Casimir bounds for Mn₇Fe₄ as an 11-site fragment of the kagome lattice

Sites 1, 2, 5, 7, 9, 10, 11 are Mn³⁺ (s = 2); sites 3, 4, 6, 8 are Fe³⁺ (s = 5/2). H = Σ J Sᵢ·Sⱼ over 14 bonds (model values, cm⁻¹):
J = 30 on 1–3, 2–3, 3–5, 4–5, 5–6, 5–8, 6–7, 6–9, 8–11
J = 20 on 1–2, 7–9, 10–11
J = 10 on 3–6, 4–8
Bound E₀, the lowest of its 1.0×10⁸ energies, by splitting H into solvable pieces.

Bounds are rounded outwards (lower ones down, upper ones up). Gaps, the slack and its shares come from the printed numbers.

If H is a sum of pieces, E₀ is at least the sum of their lowest eigenvalues. S(A) sums the spins on the sites A, so S(A)² = Σ s(s+1) + 2Σ Sᵢ·Sⱼ. Two such spins of sizes a and b, coupled to c (written a ⊗ b → c), have S(A)·S(B) = [c(c+1) − a(a+1) − b(b+1)]/2. Images are under the 8 symmetries generated by (7 9), (1 2) and (1 7)(2 9)(3 6).

Minimizing each bond, E₀ ≥ −3×20×2×(2 + 1) − 9×30×2×(5/2 + 1) − 2×10×(5/2)×(5/2 + 1) = −2425. That would need S₃·S(1,2,5,6) = −3×7 − 8.75 = −29.75, below its minimum −23.75.

A star is a site with some of its neighbours. A linear program shares the couplings among stars:
  30 S₅·S(3,4,6,8) ≥ −30×2×(10 + 1) = −660
  5 S₃·S(1,2,6) ≥ −5×(5/2)×(13/2 + 1) = −93.75; likewise S₆·S(3,7,9)
  10 S₁·S(2,3) ≥ −10×2×(9/2 + 1) = −110; likewise S₂·S(1,3), S₇·S(6,9) and S₉·S(6,7)
  15 S₃·S(1,2) ≥ −15×(5/2)×(4 + 1) = −187.5; likewise S₆·S(7,9)
  10 S₈·S(4,11) ≥ −10×(5/2)×(9/2 + 1) = −137.5
  20 S₁₁·S(8,10) ≥ −20×2×(9/2 + 1) = −220
Pairs in several pieces get their full J: 2×10 = 20 on 1–2; 15 + 10 + 5 = 30 on 1–3; 2×5 = 10 on 3–6; 20 + 10 = 30 on 8–11 (and pairs equivalent by symmetry). So E₀ ≥ −660 − 2×93.75 − 4×110 − 2×187.5 − 137.5 − 220 = −2020. No weights do better: ⟨Sᵢ·Sⱼ⟩ = −4.75 on 1–2, 7–9; −6.25 on 1–3, 2–3, 3–6, 6–7, 6–9; −5 on 3–5, 5–6, 5–8; −7 on 4–5, 8–11; −6.75 on 4–8; −4 on 10–11 obeys all such inequalities at this energy. But it makes S(1,2,3)² = 20.75 + 2×(−4.75 − 2×6.25) = −13.75, below its minimum 0.75.

Adding triangles:
  20 S₅·S(3,4,6,8) ≥ −20×2×(10 + 1) = −440
  10 S(1,2,3)² ≥ 10×(1/2)×(3/2) = 7.5; likewise S(6,7,9)²
  10 S₃·S(1,2) ≥ −10×(5/2)×(4 + 1) = −125; likewise S₆·S(7,9)
  5 S(3,5,6)² ≥ 0
  5 S(4,5,8)² ≥ 0
  20 S₁₁·S(8,10) ≥ −20×2×(9/2 + 1) = −220
  10 S₈·S₁₁ ≥ −10×2×(5/2 + 1) = −70
Pairs in several pieces get their full J: 20 + 10 = 30 on 1–3, 3–5, 4–5, 5–8, 8–11 (and pairs equivalent by symmetry). Subtract the squares' s(s+1) terms, 50×6 + 40×8.75 = 650. So E₀ ≥ −440 + 2×7.5 − 2×125 − 220 − 70 − 650 = −1615.

S(A)², S(B)² and S(A)·S(B) commute, so mixed pieces are solvable too, bonded or not:
  −5.5 S(3,6)·S(4,5,8) + 2.25 S(3,6)² + 2.25 S(4,5,8)² is least at 5 ⊗ 6 → 11: −5.5×30 + 2.25×30 + 2.25×42 = −3
  25.5 S₅·S(3,4,6,8) + 2.75 S(3,4,6,8)² is least at 2 ⊗ 9 → 7: 25.5×(−20) + 2.75×90 = −262.5
  17.5 S₃·S(1,2,5) + 3.75 S(1,2,5)² is least at 5/2 ⊗ 5 → 5/2: 17.5×(−15) + 3.75×30 = −150 [2 images]
  −7.5 S₅·S(1,2,3) + 6.25 S(1,2,3)² is least at 2 ⊗ 1/2 → 5/2: −7.5×1 + 6.25×0.75 = −2.8125 [2 images]
  20 S₁₁·S(8,10) ≥ −20×2×(9/2 + 1) = −220
  10 S₈·S₁₁ ≥ −10×2×(5/2 + 1) = −70
Pairs in several pieces get their full J: 12.5 + 7.5 = 20 on 1–2; 17.5 + 12.5 = 30 on 1–3; 7.5 − 7.5 = 0 on 1–5; 5.5 − 5.5 = 0 on 3–4, 3–8; 25.5 + 17.5 − 5.5 − 7.5 = 30 on 3–5; 5.5 + 4.5 = 10 on 3–6, 4–8; 25.5 + 4.5 = 30 on 4–5, 5–8; 20 + 10 = 30 on 8–11 (and pairs equivalent by symmetry). Subtract the squares' s(s+1) terms, 32.5×8.75 + 49.75×6 = 582.875. So E₀ ≥ −3 − 262.5 − 2×150 − 2×2.8125 − 220 − 70 − 582.875 = −1444.

Any state's mean energy bounds E₀ from above. A collinear state with 3, 4, 6, 8, 10 down frustrates 1–2, 3–6, 4–8, 7–9 and gives −9×150 − 80 + 2×62.5 + 2×80 = −1145. In a coupled state Sᵢ acts as gᵢS(A) (projection theorem), with g = 1 at first. Joining A to B adds the energy K times the product S(A)·S(B), where K = Σ J gᵢgⱼ over the bonds between them:
  Align S(1,5,9) to 6: g = 1/3.
  Align S(3,4) to 5: g = 1/2.
  Align S(8,10) to 9/2: g = 4/9 for s = 2 and 5/9 for s = 5/2.
  S₂ with S(3,4), 2 ⊗ 5 → 3: product (12 − 6 − 30)/2 = −12, K = 30×(1/2) = 15, energy −180; g scales by (6 − 12)/12 = −1/2 and 3/2.
  S(1,5,9) with S(2,3,4), 6 ⊗ 3 → 3: product (12 − 42 − 12)/2 = −21, K = 20×(−1/2)×(1/3) + 3×30×(1/3)×(3/4) = 115/6, energy −402.5; g scales by (42 − 21)/12 = 7/4 and −3/4.
  S(8,10) with S₁₁, 9/2 ⊗ 2 → 5/2: product (8.75 − 24.75 − 6)/2 = −11, K = 30×(5/9) + 20×(4/9) = 230/9, energy −2530/9; g scales by (24.75 − 11)/8.75 = 11/7 and −4/7.
  S(1…5,9) with S₇, 3 ⊗ 2 → 5: product (30 − 12 − 6)/2 = 6, K = 20×(7/12) = 35/3, energy 70; g scales by (12 + 6)/30 = 3/5 and 2/5.
  S(1…5,7,9) with S₆, 5 ⊗ 5/2 → 5/2: product (8.75 − 30 − 8.75)/2 = −15, K = 10×(−27/80) + 2×30×(7/20) + 30×(2/5) = 29.625, energy −444.375; g scales by (30 − 15)/8.75 = 12/7 and −5/7.
  S(1…7,9) with S(8,10,11), 5/2 ⊗ 5/2 → 0: product (0 − 8.75 − 8.75)/2 = −8.75, K = 10×(−81/140)×(55/63) + 30×(3/5)×(55/63) = 1045/98, energy −5225/56.
So E₀ ≤ −180 − 402.5 − 2530/9 + 70 − 444.375 − 5225/56 < −1331.2, with S = 0.

method | certified E₀ | relative gap to −1374.0
14 bonds | ≥ −2425.0 | 76%
+ 43 stars | ≥ −2020.0 | 47%
+ 4 triangles | ≥ −1615.0 | 18%
8 pieces as above | ≥ −1444.0 | 5.1%
best mixed pieces found on pairs, ≤ 6 connected sites, stars or bicliques (0.3 s) | ≥ −1433.8 | 4.4%
SDP, ⟨O†O⟩ ≥ 0 for O linear in the spins (25 moments, <0.1 s) | ≥ −1665.7 | 21%
SDP, O quadratic (478 moments, 0.4 s) | ≥ −1383.1 | 0.66%
collinear | ≤ −1145.0 | 17%
coupled | ≤ −1331.2 | 3.1%
matrix-product state (73 multiplets kept, S = 0, 2 s) | ≤ −1374.0 | 0

Uncertified ⟨Sᵢ·Sⱼ⟩, averaged over images, in the matrix-product state (coupled state in brackets): 4.00 (3.50) on 1–2, −6.12 (−5.63) on 1–3, −4.72 (−5.25) on 3–5, 3.82 (5.06) on 3–6, −5.72 (−5.25) on 4–5, 5.53 (4.42) on 4–8, −5.25 (−4.58) on 5–8, −6.15 (−6.11) on 8–11, −4.80 (−4.89) on 10–11. The last split's slack, −1374 + 1444 = 70, divides among its pieces by how far their means in that state (from unrounded correlations) exceed their minima:
piece | mean | minimum | share with images
−5.5 S(3,6)·S(4,5,8) + 2.25 S(3,6)² + 2.25 S(4,5,8)² | 21.2 | −3 | 35%
−7.5 S₅·S(1,2,3) + 6.25 S(1,2,3)² | 6.9 | −2.8125 | 28%
17.5 S₃·S(1,2,5) + 3.75 S(1,2,5)² | −144.3 | −150 | 16%
10 S₈·S₁₁ | −61.5 | −70 | 12%
25.5 S₅·S(3,4,6,8) + 2.75 S(3,4,6,8)² | −257.2 | −262.5 | 8%
20 S₁₁·S(8,10) | −218.9 | −220 | 2%
Rounding makes the shares total 101%.